Finite-size gap criteria for a 5-state chain with a matrix-product ground state

On an infinite chain with the states |0⟩, |1⟩, |2⟩, |3⟩, |4⟩, Ω has amplitudes ⋯A(s₁)A(s₂)⋯, where
A(0) = [[0,0,0], [0,0,0], [1,0,0]]
A(1) = [[1,0,0], [0,−1,0], [0,0,−1]]
A(2) = [[0,1,0], [0,0,−1], [0,0,0]]
A(3) = [[0,0,0], [1,0,0], [0,1,0]]
A(4) = [[0,0,1], [0,0,0], [0,0,0]]
In H = Σhᵢ, each h projects 2 adjacent sites on the kernel of their density matrix in Ω. Bound the bulk gap Δ.

All bounds are rounded outwards (lower ones down, upper ones up). The percentage width comes from the printed bounds, as does the percentage after “at least”, which is rounded down.

The entries of A(s₁)A(s₂) give the 2-site states that occur in Ω:
(1,1): |11⟩ + |23⟩ + |40⟩
(1,2): |12⟩ − |21⟩ + |43⟩
(1,3): |14⟩ − |22⟩ − |41⟩
(2,1): −|13⟩ − |20⟩ + |31⟩
(2,2): |11⟩ − |23⟩ + |32⟩
(2,3): |12⟩ + |21⟩ + |34⟩
(3,1): |01⟩ − |10⟩ + |33⟩
(3,2): |02⟩ − |13⟩ − |31⟩
(3,3): |04⟩ + |11⟩ − |32⟩
They span 9 of 25 dimensions. Products of length 2 span all 3×3 matrices and 3 sites have exactly 9 zero-energy states. So on any longer stretch those differ only by their end indices, and Ω is the infinite chain's only one. The range of h is the orthogonal complement, spanned by these orthogonal vectors (squared norms in brackets):
φ₁ = |00⟩ (1); φ₂ = |03⟩ (1); φ₃ = |24⟩ (1); φ₄ = |30⟩ (1); φ₅ = |42⟩ (1); φ₆ = |44⟩ (1)
φ₇ = |01⟩ + |10⟩ (2); φ₈ = |01⟩ − |10⟩ − 2|33⟩ (6)
φ₉ = |02⟩ + |13⟩ − |20⟩ (3); φ₁₀ = |02⟩ + |20⟩ + |31⟩ (3)
φ₁₁ = |04⟩ + |23⟩ + |32⟩ − |40⟩ (4); φ₁₂ = 3|04⟩ − 2|11⟩ − |23⟩ + |32⟩ + 3|40⟩ (24)
φ₁₃ = |12⟩ − |34⟩ − |43⟩ (3); φ₁₄ = |21⟩ − |34⟩ + |43⟩ (3)
φ₁₅ = |14⟩ + |22⟩ (2); φ₁₆ = |14⟩ − |22⟩ + 2|41⟩ (6)

H² is H plus anticommutators, and only those of overlapping terms can be negative. Projectors obey {h₁,h₂} ≥ −c(h₁ + h₂), where c² is the largest eigenvalue x < 1 of h₁h₂. Its distinct blocks with such an x above 0, with the inner products of the unnormalized vectors:
φ₁|1⟩, φ₂|3⟩, φ₇|0⟩, φ₈|0⟩ against |1⟩φ₁, |3⟩φ₄, |0⟩φ₇, |0⟩φ₈: [[0,0,1,1], [0,0,0,−2], [1,0,1,−1], [−1,−2,1,−1]]; (9x − 1)(x − 1)³ = 0; x = 1/9
φ₁|2⟩, φ₂|1⟩, φ₄|1⟩, φ₇|3⟩, φ₈|3⟩, φ₉|0⟩, φ₁₀|0⟩ against |2⟩φ₁, |1⟩φ₂, |1⟩φ₄, |3⟩φ₇, |3⟩φ₈, |0⟩φ₉, |0⟩φ₁₀: [[0,0,0,0,0,1,1], [0,0,0,0,0,0,1], [0,0,0,1,1,0,0], [0,1,0,0,0,1,0], [0,−1,0,0,4,1,0], [−1,0,1,0,0,−1,1], [1,0,0,1,−1,−1,1]]; (x − 1)⁴(729x³ − 486x² + 45x − 1) = 0; x = 0.561
On the 15 states connected to |004⟩ h₁ and h₂ have ranks 9 and 9; (x − 1)⁴(419904x⁵ − 490617x⁴ + 153981x³ − 9234x² + 172x − 1) = 0; x = 0.666
On the 18 states connected to |012⟩ h₁ and h₂ have ranks 10 and 10; (x − 1)⁴(419904x⁶ − 793881x⁵ + 533304x⁴ − 151344x³ + 15952x² − 264x + 1) = 0; x = 0.749
On the 19 states connected to |014⟩ h₁ and h₂ have ranks 10 and 10; (x − 1)⁴(2916x³ − 1944x² + 261x − 1)(1296x³ − 1548x² + 453x − 1) = 0; x = 0.688
So c ≤ 0.866: H² ≥ (1 − 2c)H has coefficient −0.732 and fails.

Finite-size criteria. Let εₘ be the least nonzero level of m consecutive terms. Here ε₄ ≥ 0.1851, so for weights wⱼ the translates of (Σwⱼhⱼ)² sum to at least ε₄(Σwⱼ)²H/4, by Cauchy–Schwarz. That sum counts the products of terms n apart with weight qₙ = Σwⱼwⱼ₊ₙ. Compared with q₁H², it lacks only products of commuting terms, which are ≥ 0, and h² = h bounds its excess.
Knabe's flat weights: w = (1, 1, 1, 1), q = (4, 3, 2, 1), so 3H² + H ≥ (4²/4)·0.1851H, which is empty unless ε₄ > 1/4.
Gosset and Mozgunov's j(m + 1 − j): w = (2, 3, 3, 2), q = (26, 21, 12, 4), so 21H² + 5H ≥ (10²/4)·0.1851H, which is empty unless ε₄ > 1/5.

The transfer map E(X) = ΣA(s)XA(s)ᵀ is [[1,1,1], [1,1,1], [1,1,1]] on X₁₁,X₂₂,X₃₃, [[−1,−1], [1,1]] on X₁₂,X₂₃ (likewise transposed) and −1 on X₁₃ (likewise transposed). From (x + 1)²x⁶(x − 3) = 0 its top eigenvalue is λ = 3, with left eigenvector L = diag(1, 1, 1) and right R = diag(1, 1, 1). The next in modulus is −1, so the correlation length is 0.910.

Upper bound. Superpose, with phases zˣ = e^(ikx), the states in which site x has B in place of A, where B(0) = e₂₂ − 2e₃₃, B(1) = −3e₁₃, B(2) = 0, B(3) = −2e₂₃, B(4) = 0 in matrix units eᵢⱼ. A term of H feels only the copies with B under it, and each φ with N ≠ 0 contributes:
φ | N = ⟨φ|BA + zAB⟩ | tr(N†LNR)/‖φ‖²
φ₁ | −2e₃₁ | 4
φ₂ | e₂₁ − 2e₃₂ | 5
φ₄ | −2e₂₁ + ze₃₂ | 5
φ₇ | −3e₁₁ + (−1−z)e₂₂ + (2−z)e₃₃ | 8 − cos k
φ₈ | 3e₁₁ + (3+z)e₂₂ + (2−z)e₃₃ | 4 + (1/3) cos k
φ₉ | (−3−z)e₁₂ − e₂₃ | 11/3 + 2 cos k
φ₁₀ | ze₁₂ + (1−z)e₂₃ | 1 − (2/3) cos k
φ₁₂ | (−6+2z)e₁₃ | 5/3 − cos k
The sum 97/3 − (1/3) cos k, over λ²tr(LR) = 27, is the energy per site: 98/81 at k = π. Copies 0,1,2,3 sites apart overlap by 2, −7/9, 7/27, −7/81, and the Fourier sum of all overlaps is the squared norm per site, 13/3. So Δ ≤ 98/351. The single mode Σₓe^(ikx)(Oₓ − ⟨O⟩)Ω with O = |1⟩⟨0| and k = π gives 4/9. Optimizing B on 1, 2, 3 sites (36, 180, 900 parameters, 6 s) gives Δ ≤ 0.2791, 0.253, 0.251 at k = π.

The lower bounds from each length follow, but no length makes a finite-size criterion positive. A semidefinite program also finds a γ for which H² − γH splits into positive m-term pieces and positive distant products, so Δ ≥ γ.
m | largest matrix | εₘ ≥ | unknowns in the program | γ | seconds
2 | 19 | 0.1345 | 21 | fails (≈ −0.57) | 0.07
3 | 85 | 0.1557 | 768 | 0.191 | 0.7
4 | 381 | 0.1851 | – | not run | 0.5

So 0.191 ≤ Δ ≤ 0.251, a width of 24% of the upper bound. The level ε₄ ≤ 0.1852, with 19, 31, 31, 19% of its energy on successive terms, lies at least 3.0% below Δ: the ends put it inside the bulk gap.

Multiplying A(4) by t and rebuilding h gives these brackets, from γ on 3 terms and B on 2 sites:
t | correlation length | Δ
1/3 | 1.02 | 0.00658 to 0.0539
1/2 | 0.998 | 0.0547 to 0.107
1 | 0.910 | 0.191 to 0.253
2 | 0.750 | 0.253 to 0.297
3 | 0.984 | 0.173 to 0.224